Beyond T2 with three-electron density matrices: the pyrylium ion (C₅H₅O⁺), (8e, 7o)

The model geometry is planar C2v, with these bond lengths in Å: C1–C2, C1–C5 1.39; C2–C3, C4–C5 1.38; C3–O, C4–O 1.31; C1–H1 1.08; C2–H2, C5–H5 1.08; C3–H3, C4–H4 1.08. Angles: C5–C1–C2 119°, C3–C2–C1 118°, H2–C2–C1 122°, H3–C3–C2 124°. H is the Coulomb Hamiltonian of 8 electrons in the 7 natural orbitals of a ¹A₁ CASSCF/6-31G solution, with 17 inner orbitals (10 a₁, 7 b₂) kept full. This finite model is defined by its integrals in double precision, and its lower bounds say nothing about the continuum.

Orbitals (C2v labels; main atomic weights):
1 (a₁): nonbonding; O 2s 27%, O 2p 22%, C3/C4 2s 16%
2 (b₁): π(C–O); O 2p 45%, C3/C4 2p 32%
3 (b₁): π(C1–C2, C1–C5); C2/C5 2p 35%, C1 2p 33%, O 2p 32%
4 (a₂): π(C2–C3, C4–C5); C3/C4 2p 54%, C2/C5 2p 46%
5 (a₂): π*(C2–C3, C4–C5); C2/C5 2p 54%, C3/C4 2p 46%
6 (b₁): π*(C–C, C–O); C3/C4 2p 39%, C1 2p 37%
7 (b₁): π*(C–C); C2/C5 2p 42%, C3/C4 2p 27%

The determinant Φ with occupations |2222000⟩ lies at −266.7265 hartree. E is H's lowest singlet eigenvalue, in millihartree (mEh) from there, and −E will be called the correlation energy. How much of the gap that the two-electron conditions leave do the four three-electron conditions close, and which of them matter?

Energy bounds are rounded outwards (lower ones down, upper ones up). The gaps and percentages that follow come from the printed numbers, except the last sentence's shares, which are rounded to add up to 100%.

⟨H⟩ is linear in the one- and two-electron density matrices (the moments), so its minimum under conditions that every state obeys is a lower bound, here certified in interval arithmetic. The minimizing moments are called the optimum. With annihilators a, occupations n = a†a and their total N, ⟨B†B⟩ ≥ 0 for any linear combination B of monomials aa (D), a†a† (Q) or a†a (G). For aaa (T1) or a†aa (T2), the three-electron terms cancel in ⟨B†B + BB†⟩ ≥ 0. The moments are spin-invariant, and obey the sum rules ⟨X(N − 8)⟩ = ⟨XS_z⟩ = 0 for X = 1 or a†a.

Full CI (152 ¹A₁ functions) gives a state Ψ with the leading weights |2222000⟩ 0.904, |2220200⟩ 0.020, |2211110⟩ 0.016, |2202020⟩ 0.015, |2121101⟩ 0.0084, |2112011⟩ 0.0081. Ψ proves E ≤ −75.2707 and is numerically exact, so a lower bound's gap to that is its own slack. With two-electron moments alone:
conditions | E ≥ | gap | gap over −E | seconds
DQG | −90.57 | 15.2993 | 20% | 0.3
DQG+T1 | −78.39 | 3.1193 | 4.1% | 0.6
DQG+T1+T2 | −75.803 | 0.5323 | 0.71% | 2.2

T1 and T2 each ask only that a sum of two squares be positive. With three-electron moments as further unknowns, each square can be held positive alone: ⟨B†B⟩ ≥ 0 for B of type aaa (D3) and a†a†a† (Q3), which add up to T1, and a†aa (E3) and a†a†a (F3), which add up to T2. The sum rules, now also with X = a†a†aa, tie the 56 electron triples to the 28 pairs. The unknowns grow from 245 to 2,255, and the new conditions are matrices of these sizes, by spatial symmetry.
operators | a₁ | a₂ | b₁ | b₂
D3, Q3, spin 1/2 | 20 | 36 | 40 | 16
D3, Q3, spin 3/2 | 7 | 12 | 8 | 8
E3, F3, spin 1/2 | 61 | 110 | 124 | 48
E3, F3, spin 3/2 | 27 | 48 | 48 | 24

Each line below adds some of them to DQG+T1+T2. An eigenvalue is the least value of a condition's mean square over B with coefficients of norm 1, and the last column has those below −10⁻⁵ of the conditions left out, at the optimum found. That optimum is uncertified. Its three-electron moments do not enter ⟨H⟩ and need not be unique, so one violated inequality can sometimes be mended at no cost, even where the whole condition cannot.
added | E ≥ | gap over −E | share of the DQG+T1+T2 gap closed | seconds | eigenvalues
D3 and Q3 | −75.789 | 0.69% | 2.6% | 22 | E3 −0.0023, F3 −0.0021
E3 | −75.4164 | 0.19% | 73% | 26 | D3 −0.00002, Q3 −0.00049, F3 −0.00070
F3 | −75.3927 | 0.16% | 77% | 24 | D3 −0.00021, Q3 −0.00002, E3 −0.00057
E3 and F3 | −75.2953 | 0.033% | 95% | 29 | Q3 −0.00001
all four | −75.2936 | 0.030% | 96% | 32 | –

With D3 and Q3, the optimum violates E3, for example on orbitals 2 [π(C–O)], 3 [π(C1–C2, C1–C5)], 4 [π(C2–C3, C4–C5)], 6 [π*(C–C, C–O)] and 7 [π*(C–C)]. Take B₁ = a†₇↓a₆↑a₂↑, B₂ = a†₄↓a₄↑a₃↑ and B₃ = a†₂↓a₇↑a₆↑.
rounded mean of | Ψ | optimum
B₁†B₁ = n₂↑n₆↑(1−n₇↓) = n₂↑n₆↑ − n₂↑n₆↑n₇↓ | 0.02892 | 0.02963
B₂†B₂ = n₃↑n₄↑(1−n₄↓) | 0.01022 | 0.01018
B₃†B₃ = (1−n₂↓)n₆↑n₇↑ | 0.00044 | 0.00030
B₁†B₂ = a†₂↑a†₆↑a₇↓a†₄↓a₄↑a₃↑ = a†₂↑a†₄↓a†₆↑a₇↓a₄↑a₃↑ | 0.00332 | 0.00360
B₁†B₃ = n₆↑a†₂↑a†₂↓a₇↓a₇↑ | −0.00237 | −0.00276
B₂†B₃ = a†₃↑a†₄↑a₄↓a†₂↓a₇↑a₆↑ = −a†₂↓a†₃↑a†₄↑a₇↑a₆↑a₄↓ | 0.00047 | 0.00070
For B = B₁ − B₂ + 8B₃, the last column gives ⟨B†B⟩ = 0.02963 + 0.01018 + 64×0.00030 − 2×0.00360 − 16×0.00276 − 16×0.00070 = −0.00355, against 0.01522 in Ψ. T2 lets this pass, because the optimum's ⟨BB†⟩ is about 60, which makes up for it. Imposing this 3×3 block alone gains next to nothing.

With E3, the optimum violates F3, for example on orbitals 1 [nonbonding], 2 [π(C–O)] and 4 [π(C2–C3, C4–C5)]. Take B₁ = a†₁↑a†₄↑a₂↑ and B₂ = a†₁↑a†₂↓a₄↓.
rounded mean of | Ψ | optimum
B₁†B₁ = (1−n₁↑)n₂↑(1−n₄↑) = n₂↑ − n₁↑n₂↑ − n₂↑n₄↑ + n₁↑n₂↑n₄↑ | 0.00002 | 0.00001
B₂†B₂ = (1−n₁↑)(1−n₂↓)n₄↓ | 0.00000 | 0.00000
B₁†B₂ = (1−n₁↑)a†₂↑a†₂↓a₄↓a₄↑ | 0.00000 | 0.00018
In the last column B₂ has a mean square of about zero, which by Cauchy–Schwarz leaves no room for such a cross term. For B = B₁ − B₂, ⟨B†B⟩ = 0.00001 + 0.00000 − 2×0.00018 = −0.00035, against 0.00002 in Ψ. T2 lets this pass, because the optimum's ⟨BB†⟩ is about 0.042, which makes up for it. Imposing this 2×2 block alone gives E ≥ −75.4144, closing 1.4% of the gap of that rung.

The optima can be compared with Ψ. In this selection, n with no arrow counts both spins, and S is an orbital's spin.
rounded mean of | Ψ | all four | DQG+T1+T2 | DQG
n₁ | 1.999 | 1.999 | 1.999 | 1.999
n₂ | 1.965 | 1.965 | 1.964 | 1.952
n₃ | 1.926 | 1.926 | 1.924 | 1.911
n₄ | 1.913 | 1.913 | 1.911 | 1.894
n₅ | 0.082 | 0.082 | 0.084 | 0.097
n₆ | 0.079 | 0.079 | 0.081 | 0.098
n₇ | 0.036 | 0.036 | 0.037 | 0.048
a†₅↑a†₅↓a₄↓a₄↑ | −0.140 | −0.140 | −0.141 | −0.143
a†₆↑a†₆↓a₃↓a₃↑ | −0.124 | −0.124 | −0.124 | −0.140
a†₆↑a†₆↓a₄↓a₄↑ | −0.055 | −0.055 | −0.055 | −0.055
S₃·S₅ | −0.013 | −0.013 | −0.013 | −0.018
S₄·S₆ | −0.013 | −0.013 | −0.013 | −0.019

So −75.2936 ≤ E ≤ −75.2707. The three-electron conditions divide the gap by about 0.5323/0.0229 = 23, for 15 times the run time. What is left is the sum of the certificate's squares in Ψ. In the one found, before rounding, E3 holds 49%, F3 holds 45%, Q3 holds 3% and D3 holds 3%.